Effective mass along ∇z from the ground state's density, in a tetragonal lattice with space group P4₂cm

In the infinite continuum, H = −∇² + (∇²√ρ)/√ρ has ground state √ρ, where

ρ = 1 − 0.1 C₁ + 0.2 C₂ − 0.4 C₃
C₁ = cos x + cos y
C₂ = sin 2z
C₃ = sin x sin y cos z

The coordinates are the phases of the reciprocal basis vectors, in which ∇² = ∂x² + ∂y² + 0.25∂z². For small k along ∇z the lowest band is φ|k|². Bound φ = m/m*, which is also a mean-field condensate's superfluid fraction at this density.

Bounds are rounded outwards (lower ones down, upper ones up). Percentages come from the printed numbers.

For periodic u, the state √ρ exp(iκ(z + u)) has energy κ²J, where J = ⟨ρ|∇(z + u)|²⟩ is a mean over the cell. The best u is exact to order κ², so φ = min J/0.25. Subdividing the cell proves 0.45 ≤ ρ ≤ 1.55, so φ ≥ 0.45. By Cauchy–Schwarz, any conserved current also gives a lower bound. A uniform one gives φ ≥ 1/⟨1/ρ⟩ ≥ 0.94, and straight streamlines (Leggett) the mean of each line's harmonic mean, φ ≥ 0.95. At fixed z, ρ averages to 1 + 0.2 sin 2z, so the best u(z) gives the harmonic mean of that, φ ≤ 0.980.

Any u has a residual r = ∇·ρ∇(z + u), and correcting it would lower J by exactly ⟨r (−∇·ρ∇)⁻¹ r⟩. Replacing ρ there by its extremes puts the minimum between J − R/0.45 and J − R/1.55, where R = ⟨r (−∇²)⁻¹ r⟩. These ten waves are needed, with −∇²f = tf:

wave | t | mean square
f₁ = cos 2z | 1 | 1/2
f₂ = sin x sin y sin z | 2.25 | 1/8
f₃ = sin 2z | 1 | 1/2
f₄ = cos x cos 2z + cos y cos 2z | 2 | 1/2
f₅ = sin x sin y cos z | 2.25 | 1/8
f₆ = sin 4z | 4 | 1/2
f₇ = sin x sin y cos 3z | 4.25 | 1/8
f₈ = cos 2x sin 2z + cos 2y sin 2z | 5 | 1/2
f₉ = sin 2x sin y sin z + sin x sin 2y sin z | 5.25 | 1/4
f₁₀ = cos 2x cos 2y sin 2z | 9 | 1/8

∇z·∇C₁ = 0, ∇z·∇C₂ = 0.5 f₁ and ∇z·∇C₃ = −0.25 f₂. So u = 0 has r = 0.1 f₁ + 0.1 f₂ and R = 0.1²×(1/2)/1 + 0.1²×(1/8)/2.25 ≈ 0.005556, giving 0.950 ≤ φ ≤ 0.986, which gains nothing from below. Next vary u in f₁ and f₂.

−∇·(C₁∇f₁) = f₄
−∇·(C₂∇f₁) = f₆
−∇·(C₃∇f₁) = (1/4) f₅ + (3/4) f₇
−∇·(C₁∇f₂) = (13/8) f₉
−∇·(C₂∇f₂) = (7/8) f₅ − (11/8) f₇
−∇·(C₃∇f₂) = (1/16) f₃ − (5/16) f₈ + (9/16) f₁₀

With coefficients c₁ and c₂, J = 0.25 − 0.1 c₁ − 0.025 c₂ + 0.5 c₁² + 0.28125 c₂². Near its minimum, u = 0.1 f₁ + 0.04 f₂ has J ≈ 0.244450 and
r = 0.01 f₂ + 0.001 f₃ + 0.01 f₄ + 0.003 f₅ − 0.02 f₆ + 0.041 f₇ − 0.005 f₈ + 0.0065 f₉ + 0.009 f₁₀.
Then R ≈ 0.0001366 (its largest parts being 37% from f₆, 36% from f₇ and 18% from f₄), so 0.97658 ≤ φ ≤ 0.97745. The best u has the symmetry of ∇z·∇ρ, and all such waves up to a cutoff give:

symmetrized waves in u | J/0.25 ≤ | φ ≥ | φ ≤ | width/(1 − φ) | time
8 with t ≤ 2.25 | 0.97768 | 0.97668 | 0.97739 | 3.1% | 1 ms
20 with t ≤ 5 | 0.977231 | 0.977156 | 0.977209 | 0.23% | 7 ms
47 with t ≤ 10 | 0.9771954 | 0.9771901 | 0.9771939 | 0.017% | 14 ms
105 with t ≤ 18 | 0.97719280 | 0.97719259 | 0.97719274 | 0.00066% | 19 ms

So 1.02333957 ≤ m*/m ≤ 1.02333973. Second order in ρ − 1 gives 1 − 0.005556/0.25, which is provably too high, by about 2.6% of 1 − φ. Along ∇x, φ lies in [0.9856, 0.9857], so that direction is lighter.

Changing the modulation gives:

ρ | second order | certified φ
1 − 0.05 C₁ + 0.1 C₂ − 0.2 C₃ | 0.9944 | [0.9944, 0.9945]
1 + 0.2 C₂ − 0.4 C₃ | 0.9778 | [0.9773, 0.9774]
1 − 0.1 C₁ − 0.4 C₃ | 0.9978 | [0.9977, 0.9978]
1 − 0.1 C₁ + 0.2 C₂ | 0.9800 | [0.9796, 0.9797]